Pair binding on a seven-site cluster with nine bonds in the repulsive Hubbard model, over a range of U

The seven sites have one orbital each, and the nine bonds are 1–2–3–4–5, 1–4, 2–5, 2–6, 2–7 and 4–6. The Hamiltonian is H = −t Σ hᵢⱼ + U Σ nᵢ↑nᵢ↓, where hᵢⱼ = Σσ (c†ᵢσ cⱼσ + h.c.) hops along a bond. Here t = 1, so energies are in units of t.

E(N) is the lowest energy of this finite model with N electrons, and Δ = E(6) + E(4) − 2E(5) is negative when a pair binds. What is its sign throughout 1.5 ≤ U ≤ 3?

Lower bounds are rounded down, intervals where Δ's sign is proved are rounded inwards, and those that contain a change of sign outwards. Percentages come from the printed intervals.

The one-electron levels are ±2.921, ±0.685 and 0 (three times), so five free electrons leave an open shell, with one in the three orbitals at 0. Values on a grid prove nothing in between, but each E is a minimum of functions linear in U, and so is concave. It therefore lies above the chord through any two lower bounds, between their points, and below the straight line ⟨H(U)⟩ of any one trial state, whose slope is that state's number of doubly occupied sites. The lower bounds below come from verified Cholesky factorizations (the numbers of multiplets are 441 for N = 4, 735 for N = 5 and 1225 for N = 6; 0.9 s in all), and the lines from the lowest state at each point, rounded upwards.

U | E(4) ≥ | line above E(4) | E(5) ≥ | line above E(5) | E(6) ≥ | line above E(6)
1.5 | −6.1797 | −7.0345 + 0.57U | −6.0325 | −6.9994 + 0.6447U | −5.9039 | −6.9598 + 0.704U
2 | −5.9122 | −6.9144 + 0.5012U | −5.7309 | −6.8575 + 0.5634U | −5.5755 | −6.7986 + 0.6117U
2.2 | −5.8145 | −6.8611 + 0.4758U | −5.6329 | −6.2577 + 0.2841U | −5.4566 | −6.7279 + 0.578U
2.22 | −5.8050 | −6.8557 + 0.4734U | −5.6273 | −6.254 + 0.2824U | −5.4450 | −6.7206 + 0.5747U
3 | −5.6287 | −6.2004 + 0.1906U | −5.4302 | −6.1067 + 0.2256U | −5.0431 | −6.424 + 0.4604U

The lines above E(5) from U = 2.22 and 3 meet at U ≈ 2.59331, at a height of −5.5216. The rival chord, under the mean of E(4) and E(6), is at −5.4866 there and clears both ends too, so Δ > 0 on that whole interval. Between U = 2.2 and 2.22, the chord under E(5) minus the line −6.7945 + 0.5269U above the mean of E(4) and E(6) goes from 0.00242 to −0.002518, which gives Δ < 0 from 2.2 up to 2.2098. Between U = 2.22 and 2.2, the chord under the mean of E(4) and E(6) minus the line −6.254 + 0.2824U above E(5) goes from 0.002072 to −0.00283, which gives Δ > 0 from 2.22 down to 2.2116. The points were chosen one at a time, each near the middle of a long stretch that was still open. Using every interval's chords and the lines from its two ends, they decide this much:

point added | proved | share of the range left open
1.5 and 3 | Δ < 0 on (1.5, 1.53); Δ > 0 on (2.62, 3) | 73%
2 | Δ < 0 on (1.5, 2.04); Δ > 0 on (2.49, 3) | 30%
2.2 | Δ < 0 on (1.5, 2.208); Δ > 0 on (2.232, 3) | 1.6%
2.22 | Δ < 0 on (1.5, 2.2098); Δ > 0 on (2.2116, 3) | 0.12%

Δ changes sign somewhere in 2.2098 ≤ U ≤ 2.2116. Repulsion alone thus binds a pair here: at U = 2, two copies of the cluster gain at least 0.0254 (in units of t) by holding 4 and 6 electrons instead of 5 each.